Order of two Bloch levels at Z in an orthorhombic lattice with space group Pccn

A particle in the infinite continuum has H = −∇² + V, with

V = 0.8 C₁ + C₂ + 0.6 C₃ − C₄
C₁ = sin x sin y
C₂ = cos x cos y cos z
C₃ = cos 2y
C₄ = cos x sin 2y sin z

The coordinates are the phases bᵢ·r of the cell's reciprocal basis, so ∇² = ∂x² + 0.75∂y² + 1.25∂z², with energies in units of ħ²b₁²/2m. Reciprocal vectors G = (h, j, l) have integer entries, and |G|² = h² + 0.75j² + 1.25l².

At Bloch vector k = (0, 0, 1/2), sector A is even under (x, y, z) → (−x + π, −y + π, z), and odd under (x + π, y + π, −z). Sector B is even under (−x, −y, −z), and odd under (x + π, y + π, −z). Bound their lowest levels, E_A and E_B, and Δ = E_B − E_A.

Bounds are rounded outwards (lower ones down, upper ones up), and each term in a sum's upper bound is rounded up. Percentages, and bounds on Δ for this V, come from the printed numbers.

Term by term V ≥ −(0.8×1 + 1×1 + 0.6×1 + 1×1) = −3.4, and subdividing the cell proves V ≥ v = −1.53.

Sector A has symmetrized waves of kinetic energy 0.3125, 1.0625, 1.3125, …, of which ten are needed.

function | kinetic energy t | mean square
f₁ = sin(z/2) | 0.3125 | 1/2
f₂ = cos(x + y) sin(z/2) | 2.0625 | 1/4
f₃ = cos(x − y) sin(z/2) | 2.0625 | 1/4
f₄ = cos 2y sin(z/2) | 3.3125 | 1/4
f₅ = sin(x + 2y) cos(z/2) | 4.3125 | 1/4
f₆ = sin(x − 2y) cos(z/2) | 4.3125 | 1/4
f₇ = cos(x + y) sin(3z/2) | 4.5625 | 1/4
f₈ = cos(x − y) sin(3z/2) | 4.5625 | 1/4
f₉ = sin(x + 2y) cos(3z/2) | 6.8125 | 1/4
f₁₀ = sin(x − 2y) cos(3z/2) | 6.8125 | 1/4

C₁f₁ = −(1/2) f₂ + (1/2) f₃
C₂f₁ = −(1/4) f₂ − (1/4) f₃ + (1/4) f₇ + (1/4) f₈
C₃f₁ = f₄
C₄f₁ = (1/4) f₅ − (1/4) f₆ − (1/4) f₉ + (1/4) f₁₀
Vf₁ = −0.65 f₂ + 0.15 f₃ + 0.6 f₄ − 0.25 f₅ + 0.25 f₆ + 0.25 f₇ + 0.25 f₈ + 0.25 f₉ − 0.25 f₁₀

So f₁ has energy θ = 0.3125, and squared couplings (after normalization) w₂ = 0.65²/2 = 0.21125, w₃ = 0.15²/2 = 0.01125, w₄ = 0.6²/2 = 0.18, w₅ = 0.25²/2 = 0.03125, w₆ = 0.25²/2 = 0.03125, w₇ = 0.25²/2 = 0.03125, w₈ = 0.25²/2 = 0.03125, w₉ = 0.25²/2 = 0.03125 and w₁₀ = 0.25²/2 = 0.03125. W = V − v is nonnegative with mean 1.53 in f₁, so Cauchy–Schwarz gives W ≥ |Wf₁⟩⟨Wf₁|/⟨f₁, Wf₁⟩ (Aronszajn). This rank-one term lifts the lowest level of −∇² + v from −1.2175 to at least E, for any E between that and the next level, −0.4675, at which Σ w/(t + v − E) ≤ 1.53²/(E + 1.2175) − 1.53. At E = −0.47 the left side is 0.2225/1.0025 + 0.18/2.2525 + 0.0625/3.2525 + 0.0625/3.5025 + 0.0625/5.7525 ≤ 0.222 + 0.080 + 0.020 + 0.018 + 0.011 = 0.351 and the right is at least 1.601, so E_A ≥ −0.47. V averages 0 in f₂, so f₁ + u f₂ has energy (0.3125 − 0.65 u + 1.03125 u²)/(1 + 0.5 u²), and u = 0.35 gives E_A ≤ 0.20.

Sector B starts at t = 1.0625, 1.3125, 2.0625, …, of which 16 are needed.

function | t | mean square
g₁ = cos y cos(z/2) | 1.0625 | 1/4
g₂ = cos x cos(z/2) | 1.3125 | 1/4
g₃ = sin(x + y) sin(z/2) | 2.0625 | 1/4
g₄ = sin(x − y) sin(z/2) | 2.0625 | 1/4
g₅ = cos x cos(3z/2) | 3.8125 | 1/4
g₆ = cos(x + 2y) cos(z/2) | 4.3125 | 1/4
g₇ = cos(x − 2y) cos(z/2) | 4.3125 | 1/4
g₈ = sin(x + y) sin(3z/2) | 4.5625 | 1/4
g₉ = sin(x − y) sin(3z/2) | 4.5625 | 1/4
g₁₀ = cos(x + 2y) cos(3z/2) | 6.8125 | 1/4
g₁₁ = cos(x − 2y) cos(3z/2) | 6.8125 | 1/4
g₁₂ = cos 3y cos(z/2) | 7.0625 | 1/4
g₁₃ = sin(x + 3y) sin(z/2) | 8.0625 | 1/4
g₁₄ = sin(x − 3y) sin(z/2) | 8.0625 | 1/4
g₁₅ = sin(x + 3y) sin(3z/2) | 10.5625 | 1/4
g₁₆ = sin(x − 3y) sin(3z/2) | 10.5625 | 1/4

C₁g₁ = −(1/4) g₆ + (1/4) g₇
C₂g₁ = (1/4) g₂ + (1/4) g₅ + (1/8) g₆ + (1/8) g₇ + (1/8) g₁₀ + (1/8) g₁₁
C₃g₁ = (1/2) g₁ + (1/2) g₁₂
C₄g₁ = (1/8) g₃ − (1/8) g₄ + (1/8) g₈ − (1/8) g₉ + (1/8) g₁₃ − (1/8) g₁₄ + (1/8) g₁₅ − (1/8) g₁₆
Vg₁ = 0.3 g₁ + 0.25 g₂ − 0.125 g₃ + 0.125 g₄ + 0.25 g₅ − 0.075 g₆ + 0.325 g₇ − 0.125 g₈ + 0.125 g₉ + 0.125 g₁₀ + 0.125 g₁₁ + 0.3 g₁₂ − 0.125 g₁₃ + 0.125 g₁₄ − 0.125 g₁₅ + 0.125 g₁₆

Here θ = 1.0625 + 0.3 = 1.3625, and w₂ = 0.25² = 0.0625, w₃ = 0.125² = 0.015625, w₄ = 0.125² = 0.015625, w₅ = 0.25² = 0.0625, w₆ = 0.075² = 0.005625, w₇ = 0.325² = 0.105625, w₈ = 0.125² = 0.015625, w₉ = 0.125² = 0.015625, w₁₀ = 0.125² = 0.015625, w₁₁ = 0.125² = 0.015625, w₁₂ = 0.3² = 0.09, w₁₃ = 0.125² = 0.015625, w₁₄ = 0.125² = 0.015625, w₁₅ = 0.125² = 0.015625 and w₁₆ = 0.125² = 0.015625. Now W has mean 1.83, and E = −0.23 lies between −0.4675 and −0.2175. The sum is 0.0625/0.0125 + 0.03125/0.7625 + 0.0625/2.5125 + 0.11125/3.0125 + 0.03125/3.2625 + 0.03125/5.5125 + 0.09/5.7625 + 0.03125/6.7625 + 0.03125/9.2625 ≤ 5.000 + 0.041 + 0.025 + 0.037 + 0.010 + 0.006 + 0.016 + 0.005 + 0.004 = 5.144, against 1.83²/0.2375 − 1.83 ≥ 12.27, so E_B ≥ −0.23. V averages 0 in g₂, so g₁ + u g₂ has energy (1.3625 + 0.5 u + 1.3125 u²)/(1 + u²), and u = −1.1 gives E_B ≤ 1.09.

So far −0.43 ≤ Δ ≤ 1.56, which leaves the order open. Now let P project on a sector's n functions of least kinetic energy, listed above or not. Ritz's upper bound ignores the rest. Schur's lower bound keeps the couplings to them, but lowers V to −1.53 among them. Aronszajn's lowers W = V + 1.53 ≥ 0 to WP(PWP)⁻¹PW, and also bounds the second level, which Temple's inequality needs.

sector | n | Ritz (upper) | Schur | Aronszajn | Temple | (upper − best lower)/splitting | time
A | 1 | 0.32 | −0.47 | −0.47 | no bound | 89% | 5 ms
A | 3 | 0.32 | −0.16 | −0.08 | −13.91 | 45% | 5 ms
A | 7 | 0.116 | 0.062 | 0.066 | −0.523 | 5.7% | 9 ms
A | 16 | 0.093 | 0.075 | 0.076 | −0.173 | 1.9% | 8 ms
A | 36 | 0.08013 | 0.07920 | 0.07923 | 0.05238 | 0.10% | 12 ms
A | 81 | 0.079331 | 0.079315 | 0.079315 | 0.078596 | 0.0018% | 29 ms
B | 1 | 1.37 | −0.26 | −0.23 | no bound | 181% | 6 ms
B | 4 | 1.07 | 0.87 | 0.90 | −1.39 | 19% | 5 ms
B | 10 | 1.017 | 0.942 | 0.947 | 0.174 | 7.9% | 8 ms
B | 23 | 0.9686 | 0.9623 | 0.9624 | 0.8425 | 0.70% | 9 ms
B | 51 | 0.96365 | 0.96334 | 0.96335 | 0.95367 | 0.034% | 17 ms
B | 114 | 0.9633806 | 0.9633779 | 0.9633779 | 0.9632301 | 0.00031% | 47 ms

Hence 0.8840469 ≤ Δ ≤ 0.8840656, and A is lower. Among all the levels at this k (uncertified), E_A is shared by bands 1 and 2 and E_B is shared by bands 5 and 6.

First-order perturbation theory gives Δ = 1.05. Second order gives 0.3125 − 0.2225/1.75 − 0.18/3 − 0.0625/4 − 0.0625/4.25 − 0.0625/6.5 ≈ 0.0854 for A, which is provably too high, by about 0.69% of |Δ|. For B it gives 1.3625 − 0.0625/0.25 − 0.03125/1 − 0.0625/2.75 − 0.11125/3.25 − 0.03125/3.5 − 0.03125/5.75 − 0.09/6 − 0.03125/7 − 0.03125/9.5 ≈ 0.9872, which is provably too high, by about 2.7% of |Δ|.

By Hellmann–Feynman, ⟨C⟩ is a level's slope in that term's amplitude. Every term has mean 0 in f₁. The means in the converged states are uncertified, and the last column is proved.

term | mean in state A | in g₁ | in state B | Δ without the term
C₁ | −0.27 | 0 | −0.06 | [0.795, 0.796]
C₂ | −0.06 | 0 | −0.27 | [1.06, 1.07]
C₃ | −0.22 | 1/2 | 0.10 | [0.655, 0.656]
C₄ | 0.05 | 0 | 0.10 | [0.909, 0.910]